The saturation field of the ionic Hubbard model on a chain with triangles and four sites per cell

Spin-½ electrons move on an infinite one-dimensional lattice with sites A, B, C and D in each cell. Each cell's bonds, with the far end's cell offset in brackets, are of five types:
  α: A–D
  β: B–C
  γ: B–D
  δ: C–D
  ζ: C–D(1)
Coordination numbers are 1 for A, 2 for B, 3 for C, and 4 for D.

  H = −Σ_bonds t T_ij + Σ_sites [U d_i + ε n_i],

with T_ij = Σ_σ (c†_iσ c_jσ + h.c.), n_i = n_i↑ + n_i↓ and d_i = n_i↑ n_i↓. Here t = 1 and U = 4; ε = −3 on A; ε = 3 on B, C and D. There is n = 1 electron per site. A field adds −ω times the total Sᶻ. What is the least ω = ω_c at which the state with all spins up is a ground state?

Bounds are rounded outwards (lower ones down, upper ones up), and Lanczos's values of Δ up. Percentages come from the printed bounds.

A lower bound on ω_c. The polarized state cannot hop, and is an eigenstate of H with energy 1.5 per site. If one flipped spin changes H by Δ, a dilute gas of them wins for ω < −Δ. Apply −2 S⁻_A − S⁻_C + 3 S⁻_D, summed over the cells R with phase exp(ikR) at k = 0. Lanczos's recursion from this state has the diagonal elements 0, 4, 39368/10477, ≈4.7413, ≈3.0101 and squared couplings 67/7, 10477/469, ≈21.915, ≈19.249. Numbers marked ≈ are rounded from exact fractions, which the later steps use. Two vectors give Δ = 2 − √(4 + 67/7) ≤ −1.6839, and further ones −2.8091, −3.5293 and −3.9607.
A larger basis has every configuration, up to translation, that H reaches in a few steps from a flip within one site. With 156 of them, the lowest Δ is about −4.314 at k = 0, −4.311 at π/6, −4.304 at π/3, −4.294 at π/2, −4.284 at 2π/3, −4.277 at 5π/6 and −4.275 at π. At k = 0 the proved bounds are:
steps | configurations | ω_c is at least
1 | 14 | 2.9448
2 | 28 | 3.9904
3 | 44 | 4.1978
4 | 60 | 4.2688
6 | 92 | 4.3039
9 | 140 | 4.3128
12 | 188 | 4.3142
The flip can also fall apart. A hole at k = 0 changes H by at most −5.0632, and a distant down electron at k = 0 by at most 0.8097, so ω_c ≥ 4.2535, which is no better.

An upper bound. Spread the terms of one cell of H − ωSᶻ − μ Σ n_i over equivalent places in a cluster operator h, or in several (I, II, …). The whole is then a positive sum of symmetric copies of these, so if all spins up is lowest in each, it is an exact ground state. The table has the least ω for which this was proved, with each type of term's total shared equally and with the shares optimized. In equal sharing, each of several clusters counts once for every symmetric copy that it has per cell. Sites are named by position, so B1 is site B of cell 1.
row | sites | bonds | equal weights | optimized | excess over 4.3142 | seconds
(a) | B0 C0 D0; C0 A1 D1 | 1β 1γ 1δ; 1α 1ζ | 4.809 | 4.511 | 4.6% | 0.2
(b) | A0 B0 C0 D0; B0 C0 D0 D1 | 1α 1β 1γ 1δ; 1β 1γ 1δ 1ζ | 5.290 | 4.466 | 3.5% | 0.5
(c) | C0 A1 B1 C1 D1 | 1α 1β 1γ 1δ 1ζ | 4.428 | 4.426 | 2.6% | 0.2
(d) | A0 B0 C0 D0 A1 D1 | 2α 1β 1γ 1δ 1ζ | 4.414 | 4.404 | 2.1% | 0.6
(e) | C0 A1 B1 C1 D1 D2 | 1α 1β 1γ 1δ 2ζ | 5.312 | 4.388 | 1.7% | 0.8
(f) | B0 C0 D0 A1 B1 C1 D1 | 1α 2β 2γ 2δ 1ζ | 5.357 | 4.388 | 1.7% | 3

Row (a), with sites numbered from 1 as listed, has bonds β 12, γ 13, δ 23 in I and α 23, ζ 13 in II. At ω = 4.52 and μ = 2.811, take
  h on I = −T_12 − T_13 − T_23 + 4 d_1 + 2.229 d_2 + 1.18 d_3 + 0.189 n_1 + 0.131 n_2 − 0.293 n_3 − 4.52 Sᶻ_1 − 2.408 Sᶻ_2 − 1.294 Sᶻ_3.
  h on II = −T_23 − T_13 + 4 d_2 + 1.771 d_1 + 2.82 d_3 − 5.811 n_2 + 0.058 n_1 + 0.482 n_3 − 4.52 Sᶻ_2 − 2.112 Sᶻ_1 − 3.226 Sᶻ_3.
All spins up has −4.084 and −10.2. With Sᶻ lower by ½, 1, 3/2, … the lowest levels exceed that by about 0.002, 0.005, 0.23, 2.50, 5.12, 8.22 on I; 0.003, 0.007, 1.48, 2.51, 5.61, 9.86 on II. So ω_c ≤ 4.52. The table's 4.511 has a separate certificate, not shown, with less rounded coefficients.

Row (c) has bonds α 25, β 34, γ 35, δ 45, ζ 15. At ω = 4.43 and μ = 2.851, take
  h = −T_25 − T_34 − T_35 − T_45 − T_15 + 4 d_2 + 4 d_3 + 1.891 d_1 + 2.109 d_4 + 4 d_5 − 5.851 n_2 + 0.149 n_3 − 0.029 n_1 + 0.178 n_4 + 0.149 n_5 − 4.43 Sᶻ_2 − 4.43 Sᶻ_3 − 2.077 Sᶻ_1 − 2.353 Sᶻ_4 − 4.43 Sᶻ_5.
All spins up has −14.264. The levels exceed that by about 0.001, 0.004, 0.42, 1.34, 2.57, 3.73, 6.58, 9.52, 13.47, 17.72. So ω_c ≤ 4.43. The table's 4.426 has a separate certificate.

Row (e) has bonds α 25, β 34, γ 35, δ 45, ζ 15 46. At ω = 4.39 and μ = 2.88, take
  h = −T_25 − T_34 − T_35 − T_45 − 0.474 T_15 − 0.526 T_46 + 4 d_2 + 4 d_3 + 0.886 d_1 + 3.114 d_4 + 3.556 d_5 + 0.444 d_6 − 5.88 n_2 + 0.12 n_3 + 0.007 n_1 + 0.113 n_4 + 0.335 n_5 − 0.215 n_6 − 4.39 Sᶻ_2 − 4.39 Sᶻ_3 − 0.953 Sᶻ_1 − 3.437 Sᶻ_4 − 3.955 Sᶻ_5 − 0.435 Sᶻ_6.
All spins up has −14.3. The levels exceed that by about 0.0007, 0.002, 0.19, 0.24, 0.96, 1.48, 2.36, 3.72, 6.48, 9.63, 13.31, 17.56. So ω_c ≤ 4.39. The table's 4.388 has a separate certificate.

Rows (e) and (f) tie for best, and equal weights reach only 4.414. Result: 4.3142 ≤ ω_c ≤ 4.388. So no larger complex can lie more than 0.0738 per flip below the best of the trial states. The upper bound comes from the separate certificate for row (e).